Temple and Schur bounds for Cu₂Cr₂Ni as a cubane with a dangling site

Sites 1, 3 are Cu²⁺ (s = 1/2); site 2 is Ni²⁺ (s = 1); sites 4, 5 are Cr³⁺ (s = 3/2). H = Σ J Sᵢ·Sⱼ over 7 bonds (model values, cm⁻¹):
J = 40 on 2–3
J = 25 on 3–4
J = 20 on 1–2, 1–3, 1–4
J = 8 on 4–5
J = −4 on 2–4
Bound E(S), the lowest energy of total spin S, and find the ground state's spin.

Bounds are rounded outwards (lower ones down, upper ones up), and the squared elements w and the terms of Schur's sum are rounded up. Errors and differences come from the printed numbers.

With S(…) summing spins, H is H₀ = −4 S₂·S₄ + 25 S(2,4)·S₃ + 20 S₁·S(2,3,4) plus V = 15 S₂·S₃ + 8 S₄·S₅. If S(2,4), S(2,3,4) and S(1,2,3,4) have spins a, b and c, H₀ has Kambe's levels ε = −14.5 a(a+1) + 2.5 b(b+1) + 10 c(c+1) − 5.375. Piece by piece,
  15 S₂·S₃ ≥ −15×(1/2)×(1 + 1) = −15
  8 S₄·S₅ ≥ −8×(3/2)×(3/2 + 1) = −30
So V ≥ −15 − 30 = −45.

By Weyl, a sector's nth level is at least its nth ε − 45; ρ is this bound for n = 2. Its first Kambe state has ⟨H⟩ = η ≥ E, where each bond of V adds J × projection factors × the dot product of the groups it joins. V's squared elements w to other states follow from 6j symbols, and only nonzero ones are listed. Temple gives E ≥ η − Σw/(ρ − η) if η < ρ. The Schur complement gives E ≥ L if L < ρ and Σ w/(ε − 45 − L) ≤ η − L.

S = 0, 4 multiplets: (a, b, c) = (5/2, 2, 3/2) at ε = −79.75, (3/2, 1, 3/2) at −17.25, (3/2, 2, 3/2) at −7.25, (1/2, 1, 3/2) at 26.25.
  η = −79.75 + 15×(2/5)×(−7/4) + 8×(21/25)×(−15/4) = −115.45, and ρ = −62.25.
  To (3/2, 1, 3/2) at −17.25: w = 8²×27/80 = 21.6
  To (3/2, 2, 3/2) at −7.25: w = (4×15 + 3×8)²×9/400 = 158.76
  Temple: E ≥ −115.45 − 180.36/53.2 ≥ −118.85.
  Schur: L = −118.25 works, as 21.6/56 + 158.76/66 ≤ 0.386 + 2.406 = 2.792 ≤ 2.8.

S = 1, 10 multiplets: (a, b, c) = (5/2, 2, 3/2) at ε = −79.75, (3/2, 1, 1/2) at −47.25, (5/2, 2, 5/2) at −29.75, (3/2, 1, 3/2) at −17.25, …
  η = −79.75 + 15×(2/5)×(−7/4) + 8×(21/25)×(−11/4) = −108.73, and ρ = −92.25.
  To (3/2, 1, 1/2) at −47.25: w = 8²×3/4 = 48
  To (5/2, 2, 5/2) at −29.75: w = 8²×441/2500 < 11.29
  To (3/2, 1, 3/2) at −17.25: w = 8²×363/2000 = 11.616
  To (5/2, 3, 5/2) at −14.75: w = 8²×63/500 = 8.064
  To (3/2, 2, 3/2) at −7.25: w = (20×15 + 11×8)²×9/10000 < 135.5
  To (3/2, 2, 5/2) at 42.75: w = 8²×9/2500 = 0.2304
  Temple: E ≥ −108.73 − 214.7004/16.48 ≥ −121.76.
  Schur: L = −113.83 works, as 48/21.58 + 11.29/39.08 + 11.616/51.58 + 8.064/54.08 + 135.5/61.58 + 0.2304/111.58 ≤ 2.225 + 0.289 + 0.226 + 0.15 + 2.201 + 0.003 = 5.094 ≤ 5.1.

S = 2, 11 multiplets: (a, b, c) = (5/2, 2, 3/2) at ε = −79.75, (3/2, 1, 1/2) at −47.25, (5/2, 2, 5/2) at −29.75, (3/2, 1, 3/2) at −17.25, …
  η = −79.75 + 15×(2/5)×(−7/4) + 8×(21/25)×(−3/4) = −95.29, and ρ = −92.25.
  To (3/2, 1, 1/2) at −47.25: w = 8²×27/20 = 86.4
  To (5/2, 2, 5/2) at −29.75: w = 8²×1029/2500 < 26.35
  To (3/2, 1, 3/2) at −17.25: w = 8²×27/2000 = 0.864
  To (5/2, 3, 5/2) at −14.75: w = 8²×147/500 = 18.816
  To (3/2, 2, 3/2) at −7.25: w = (20×15 + 3×8)²×9/10000 < 94.48
  To (3/2, 2, 5/2) at 42.75: w = 8²×21/2500 = 0.5376
  Temple: E ≥ −95.29 − 227.4476/3.04 ≥ −170.11, worse than Weyl's −124.75.
  Schur: L = −105.11 works, as 86.4/12.86 + 26.35/30.36 + 0.864/42.86 + 18.816/45.36 + 94.48/52.86 + 0.5376/102.86 ≤ 6.719 + 0.868 + 0.021 + 0.415 + 1.788 + 0.006 = 9.817 ≤ 9.82.

S = 3, 8 multiplets: (a, b, c) = (5/2, 2, 3/2) at ε = −79.75, (5/2, 2, 5/2) at −29.75, (3/2, 1, 3/2) at −17.25, (5/2, 3, 5/2) at −14.75, …
  η = −79.75 + 15×(2/5)×(−7/4) + 8×(21/25)×(9/4) = −75.13, and ρ = −74.75.
  To (5/2, 2, 5/2) at −29.75: w = 8²×294/625 < 30.11
  To (3/2, 1, 3/2) at −17.25: w = 8²×243/2000 = 7.776
  To (5/2, 3, 5/2) at −14.75: w = 8²×42/125 = 21.504
  To (3/2, 2, 3/2) at −7.25: w = (20×15 − 9×8)²×9/10000 < 46.79
  To (3/2, 2, 5/2) at 42.75: w = 8²×6/625 = 0.6144
  Temple: E ≥ −75.13 − 106.7944/0.38 ≥ −356.17, worse than Weyl's −124.75.
  Schur: L = −82.14 works, as 30.11/7.39 + 7.776/19.89 + 21.504/22.39 + 46.79/29.89 + 0.6144/79.89 ≤ 4.075 + 0.391 + 0.961 + 1.566 + 0.008 = 7.001 ≤ 7.01.

Diagonalization certifies −117.4146 ≤ E(0) ≤ −117.4145. Errors from that upper end, relative to η − E ≈ −115.45 + 117.4145 = 1.9645, with Schur and Ritz keeping the lowest Kambe states exactly:
  Weyl: ≥ −124.75 (373%)
  Temple: ≥ −118.85 (73%)
  1 state: ≥ −118.25 (43%), ≤ −115.45 (100%)
  2 states: ≥ −118.09 (34%), ≤ −115.73 (86%)
  3 states: ≥ −117.4220 (0.38%), ≤ −117.387 (1.4%)
Second-order perturbation theory, −115.45 − 21.6/62.5 − 158.76/72.5 ≈ −117.99, is too low by 29% of η − E.

For other spins Weyl gives E(4) ≥ −74.75 from (5/2, 2, 5/2), E(5) ≥ 10.25 from (5/2, 3, 7/2). So S = 0 is lowest, by between −113.83 + 117.4145 = 3.5845 and −108.73 + 117.4146 = 8.6846 cm⁻¹.